The vorticity at which a superconducting disc nucleates in a uniform field

The linearized Ginzburg–Landau operator H = (−i∇ − A)² + 4r² acts on the continuum disc r < 1, with ∂ψ/∂r = 0 at r = 1. The field is B = 6, so A_φ = 3r. Which angular factor e^(imφ) has the lowest level E, and what is E?

Bounds are rounded outwards (lower ones down, upper ones up). Gaps come from the printed numbers.

The enclosed flux is Φ = 3r² quanta, and sector m has the potential (m − Φ)²/r² + 4r². Since 0 ≤ Φ ≤ 3, any m < 0 or m > 3 has a higher potential everywhere than the nearer of those two, and can't be lowest. Put x = r² and write the radial function as r^|m| f(x). For f > 0 obeying the boundary conditions, a sector's lowest level lies within the range of Hf/f (Barta). When its numerator and denominator are expanded in x^j(1 − x)^(n − j), with n the larger degree, Hf/f is a weighted mean of the ratios of their coefficients. Numerical solutions suggest separating the sectors at 5.3.

m = 1: Hf = −4x f″ − 8f′ − (6 − 13x)f, with f′(1) = −½f(1).
  f = 22 − 30x + 25x² − 13x³ + 5x⁴ − x⁵, f′ = −30 + 50x − 39x² + 20x³ − 5x⁴,
  Hf/f = (108 − 134x + 84x² + 3x³ − 79x⁴ + 71x⁵ − 13x⁶)/(22 − 30x + 25x² − 13x³ + 5x⁴ − x⁵).
The ratios are 108/22 ≈ 4.91, 514/102 ≈ 5.04, 1034/205 ≈ 5.04, 1159/227 ≈ 5.11, 714/146 ≈ 4.89, 236/52 ≈ 4.54, 40/8 ≈ 5.00, all below 5.3.

m = 0: Hf = −4x f″ − 4f′ + 13x f, with f′(1) = 0.
  f = 20 − 27x + 23x² − 9x³ + 2x⁴, f′ = −27 + 46x − 27x² + 8x³,
  Hf/f = (108 − 108x − 27x² + 171x³ − 117x⁴ + 26x⁵)/(20 − 27x + 23x² − 9x³ + 2x⁴).
The ratios are 108/20 ≈ 5.40, 432/73 ≈ 5.92, 621/115 ≈ 5.40, 522/98 ≈ 5.33, 252/45 ≈ 5.60, 53/9 ≈ 5.89, all above 5.3.

m = 2: Hf = −4x f″ − 12f′ − (12 − 13x)f, with f′(1) = −f(1).
  f = 18 − 27x + 23x² − 13x³ + 5x⁴ − x⁵, f′ = −27 + 46x − 39x² + 20x³ − 5x⁴,
  Hf/f = (108 − 178x + 153x² − 25x³ − 89x⁴ + 77x⁵ − 13x⁶)/(18 − 27x + 23x² − 13x³ + 5x⁴ − x⁵).
The ratios are 108/18 ≈ 6.00, 470/81 ≈ 5.80, 883/158 ≈ 5.59, 967/169 ≈ 5.72, 594/104 ≈ 5.71, 194/35 ≈ 5.54, 33/5 ≈ 6.60, all above 5.3.

m = 3: Hf = −4x f″ − 16f′ − (18 − 13x)f, with f′(1) = −(3/2)f(1).
  f = 10 − 15x + 9x² − 2x³, f′ = −15 + 18x − 6x²,
  Hf/f = (60 + 40x − 213x² + 153x³ − 26x⁴)/(10 − 15x + 9x² − 2x³).
The ratios are 60/10 ≈ 6.00, 280/25 ≈ 11.20, 267/24 ≈ 11.13, 87/11 ≈ 7.91, 14/2 ≈ 7.00, all above 5.3.

So the ground state has m = 1. Polynomials fitted to flatten Hf/f about the numerical energies, checked exactly, for it and for m = 0, which lies about 0.628 higher:
degree | E ≥ | E ≤ | m = 0 level ≥ | ≤ | E's gap/splitting | seconds
3 | 4.40 | 5.33 | 5.03 | 5.93 | 1.5 | 0.01
4 | 4.87 | 4.99 | 5.509 | 5.601 | 0.19 | 0.01
6 | 4.9359 | 4.9370 | 5.56370 | 5.56460 | 0.0018 | 0.01
8 | 4.9364231 | 4.9364275 | 5.5641760 | 5.5641804 | 7.0e-6 | 0.02

The candidate sectors' lowest levels are about 5.564 (m = 0), 4.936 (m = 1), 5.855 (m = 2) and 8.779 (m = 3). The commutator bound H ≥ B + 4r² would claim 6, which is false here: it omits a boundary term.

The lowest sector as B is scaled:
factor | m | lower | upper
0.3 | 0 | 2.2802 | 2.2803
0.55 | 0 | 3.1151 | 3.1152
0.85 | 1 | 4.4554 | 4.4555
1 | 1 | 4.9364 | 4.9365
1.1 | 1 | 5.3577 | 5.3578